The lowest ¹S level of charges −1, −1, +6/5 with masses 1, 1, ∞, by a spectral homotopy

Particles 1, 2 and 3 have charges −1, −1, +6/5 and masses 1, 1, ∞, and move in continuous space. The first two are identical, with spin ½. With ħ = 1,
H = p₁²/2 + p₂²/2 − 1.2/r₁ − 1.2/r₂ + 1/r₁₂,
where r₁ and r₂ are measured from particle 3.
The ¹S sector has L = 0, even parity and symmetry in the positions of 1 and 2. Its continuum starts at E∞ = −0.72, the 1s energy of the pair (1, 3). Enclose its lowest level E₁, relative to the binding energy B₁ = E∞ − E₁, taking the bound on E₂ from a homotopy.

Bounds and the final ranges are rounded outwards (lower ends down, upper ends up), but Ritz values along the path to the nearest. Gaps, shortfalls and margins come from the printed numbers, unless stated otherwise.

The start. Dropping 1/r₁₂ leaves the hydrogenic H(0), whose lowest ¹S levels are at least −1.4400 (1s²), −0.9000 (1s2s), −0.8000 (1s3s), −0.7650 (1s4s), −0.7488 (1s5s) and −0.7400 (1s6s).

The homotopy. H(t) = H(0) + t × 1/r₁₂ increases with t, so a lower bound on a level holds for all later t. Each step picks a t at which level j is still under the known bound ρ on level j + 1, and bounds level j by Temple's inequality, Eⱼ ≥ ⟨H⟩ − σ²/(ρ − ⟨H⟩), for a function of 89 terms with variance σ². It starts from H(0)'s level 6 less a small allowance, and rounds each bound down:
t | known | ⟨H(t)⟩ | σ² | new
0.195 | E₆ ≥ −0.7401 | −0.74045 | 1.07e-7 | E₅ ≥ −0.7408
0.385 | E₅ ≥ −0.7408 | −0.74151 | 3.34e-7 | E₄ ≥ −0.742
0.59 | E₄ ≥ −0.742 | −0.74273 | 6.12e-7 | E₃ ≥ −0.7436
0.82 | E₃ ≥ −0.7436 | −0.74433 | 9.47e-7 | E₂ ≥ −0.7457
So the index falls from 6 to 2, and that level's Ritz value at t = 1 is −0.7284.

The lowest Ritz values along the path, in the homotopy's space of 89 terms, with – for those above E∞:
t | E₁ | E₂ | E₃ | E₄ | E₅
0 | −1.4400 | −0.9000 | −0.8000 | −0.7650 | −0.7488
0.25 | −1.2622 | −0.8375 | −0.7715 | −0.7488 | −0.7383
0.5 | −1.1036 | −0.7885 | −0.7492 | −0.7361 | −0.7302
0.75 | −0.9636 | −0.7523 | −0.7331 | −0.7271 | −0.7242
1 | −0.8423 | −0.7284 | −0.7231 | −0.7211 | –

Temple and Lehmann. Take the bound on E₂ as ρ = −0.7457. No level lies between E₁ and ρ, so (H − E₁)(H + 0.7457) ≥ 0. Any ψ with ⟨H⟩ < −0.7457 and variance σ² then gives E₁ ≥ ⟨H⟩ − σ²/(−0.7457 − ⟨H⟩). Temple's bound uses the lowest Rayleigh–Ritz function, and Lehmann's the function that maximizes the right-hand side, among
ψ = P(Ω) exp(−1.2r₁ − 0.78r₂) + P(Ω − 2) exp(−2.6r₁ − 2.6r₂) + (1 ↔ 2),
where each P(n) is any polynomial of degree n in r₁, r₂, r₁₂ (absent for n < 0). For φ = exp(−1.2r₁ − 0.78r₂), with θᵢ the angle at particle i,
Hφ/φ ≈ −1.0242 − 0.42/r₂ + 1/r₁₂,
[H, r₁₂]φ/φ ≈ −2/r₁₂ + 1.2 cos θ₁ + 0.78 cos θ₂,
so a factor 1 + 0.5r₁₂ cancels φ's pole at r₁₂ = 0. The table gives the Ritz upper bound, that function's variance, the two lower bounds, and the gap from Lehmann to Ritz.
Ω | terms | Ritz | σ² | Temple | Lehmann | gap/B₁ | seconds
0 | 1 | −0.7918 | 0.2077 | −5.3 | −5.3 | 37 | 0.01
1 | 4 | −0.8412 | 0.00754 | −0.921 | −0.900 | 0.48 | 0.01
2 | 11 | −0.8420 | 0.00242 | −0.868 | −0.853 | 0.090 | 0.02
3 | 23 | −0.8422 | 4.19e-4 | −0.8466 | −0.8448 | 0.021 | 0.05
4 | 42 | −0.84227 | 6.57e-5 | −0.84296 | −0.84266 | 0.0032 | 0.1
5 | 69 | −0.842276 | 1.04e-5 | −0.84239 | −0.842327 | 4.2e-4 | 0.3
6 | 106 | −0.8422767 | 1.08e-6 | −0.842288 | −0.8422830 | 5.2e-5 | 0.7
7 | 154 | −0.8422767 | 3.29e-7 | −0.8422802 | −0.8422785 | 1.5e-5 | 1
Interval arithmetic certifies −0.8422785 ≤ E₁ ≤ −0.8422767, and the upper bound gives the scale B₁ ≈ 0.1223.

A certificate of 8 terms:
ψ = (1 − 0.31r₁ + 0.4r₁₂ + 0.093r₂² − 0.062r₂r₁₂ + 0.052r₁r₁₂ − 0.037r₁₂² + 0.0075r₂r₁₂²) exp(−1.2r₁ − 0.78r₂) + (1 ↔ 2)
has ⟨H⟩ ≈ −0.84174 and σ² ≈ 7.91e-4. Subtracting 7.91e-4/0.09604 gives E₁ ≥ −0.8500, which is 0.063 B₁ short of the upper bound. Refitting without each term in turn, with unrounded coefficients, multiplies the shortfall by 84, 17, 23, 6.2, 1.6, 3.1, 2.4, 1.5.

What mattered for E₁. With the space at Ω = 6 restricted in one way at a time, the unrounded bounds lie this far from the unrounded Ritz value at Ω = 7, in units of B₁:
restriction | terms | Ritz above | Lehmann below
full space | 106 | 1.5e-7 | 5.0e-5
without exp(−2.6r₁ − 2.6r₂) | 84 | 1.3e-5 | 0.0026
no r₁₂ in P | 37 | 0.15 | 5.3
even powers of r₁₂ in P | 64 | 0.0062 | 1.3
P linear in r₁₂ | 64 | 4.4e-4 | 0.051
P quadratic in r₁₂ | 83 | 6.4e-6 | 0.0018
exact cusps for each exponential | 76 | 1.2e-6 | 1.9e-4

What the starting level buys:
start at t = 0 | steps in t | E₂ ≥ | margin over E₁'s upper bound, in B₁
E₂ ≥ −0.9 | none | −0.9 | too low
E₃ ≥ −0.8 | 0.425 | −0.8034 | 0.32
E₄ ≥ −0.765 | 0.305, 0.63 | −0.7697 | 0.59
E₅ ≥ −0.7488 | 0.24, 0.48, 0.745 | −0.7541 | 0.72
E₆ ≥ −0.7401 | 0.195, 0.385, 0.59, 0.82 | −0.7457 | 0.79
For comparison, Bazley's method, which replaces 1/r₁₂ by the inverse of the matrix of r₁₂ on 7 hydrogenic states, gives E₂ ≥ −0.7313, a margin of 0.91 B₁.

What follows. Far out, the outer particle feels −0.2/r, so B = 0.02/ν² defines an effective quantum number ν. The last 2 columns show how far each lower bound falls short of the best upper one, divided by that level's scale.
k | Bₖ | ν | H(0) | Lehmann
1 | 0.1222767 to 0.1222785 | 0.404 to 0.405 | 4.9 | 1.5e-5